Pair binding on a complete bipartite graph of 2 and 6 sites in the repulsive Hubbard model, over a range of U

The eight sites have one orbital each, and the 12 bonds are 2–3, 1–3, 1–4, 1–5, 1–6, 1–7, 1–8, 2–4, 2–5, 2–6, 2–7 and 2–8. The Hamiltonian is H = −t Σ hᵢⱼ + U Σ nᵢ↑nᵢ↓, where hᵢⱼ = Σσ (c†ᵢσ cⱼσ + h.c.) hops along a bond. Here t = 1, so energies are in units of t.

E(N) is the lowest energy of this finite model with N electrons, and Δ = E(6) + E(4) − 2E(5) is negative when a pair binds. What is its sign throughout 12 ≤ U ≤ 24?

Lower bounds are rounded down, and intervals where Δ's sign is proved are rounded inwards. Percentages come from the printed intervals.

The one-electron levels are ±3.464 and 0 (six times), so five free electrons leave an open shell, with three in the six orbitals at 0. Values on a grid prove nothing in between, but each E is a minimum of functions linear in U, and so is concave. It therefore lies above the chord through any two lower bounds, between their points, and below the straight line ⟨H(U)⟩ of any one trial state, whose slope is that state's number of doubly occupied sites. The lower bounds below come from verified Cholesky factorizations (the numbers of multiplets are 784 for N = 4, 1568 for N = 5 and 3136 for N = 6; 5.4 s in all), and the lines from the lowest state at each point, rounded upwards.

U | E(4) ≥ | line above E(4) | E(5) ≥ | line above E(5) | E(6) ≥ | line above E(6)
12 | −5.6290 | −6.0223 + 0.0328U | −5.3337 | −5.7778 + 0.0371U | −5.0792 | −5.5692 + 0.0409U
16 | −5.5235 | −5.8625 + 0.0212U | −5.2160 | −5.5902 + 0.0234U | −4.9500 | −5.3585 + 0.0256U
19.5 | −5.4603 | −5.7606 + 0.0155U | −5.1466 | −5.4737 + 0.0168U | −4.8745 | −5.2292 + 0.0182U
24 | −5.4021 | −5.6628 + 0.0109U | −5.0836 | −5.364 + 0.0117U | −4.8064 | −5.1086 + 0.0126U

The lines above the mean of E(4) and E(6) from U = 19.5 and 24 meet at U ≈ 21.412, at a height of −5.1341. The rival chord, under E(5), is at −5.1198 there and clears both ends too, so Δ < 0 on that whole interval. The points were chosen one at a time, each near the middle of a long stretch that was still open. Using every interval's chords and the lines from its two ends, they decide this much:

point added | proved | share of the range left open
12 and 24 | Δ < 0 on (12, 13.23) and (21.79, 24) | 71%
16 | Δ < 0 on (12, 18.93) and (19.82, 24) | 7.4%
19.5 | Δ < 0 on (12, 24) | 0%

Repulsion alone thus binds a pair here: at U = 24, two copies of the cluster gain at least 0.0402 (in units of t) by holding 4 and 6 electrons instead of 5 each.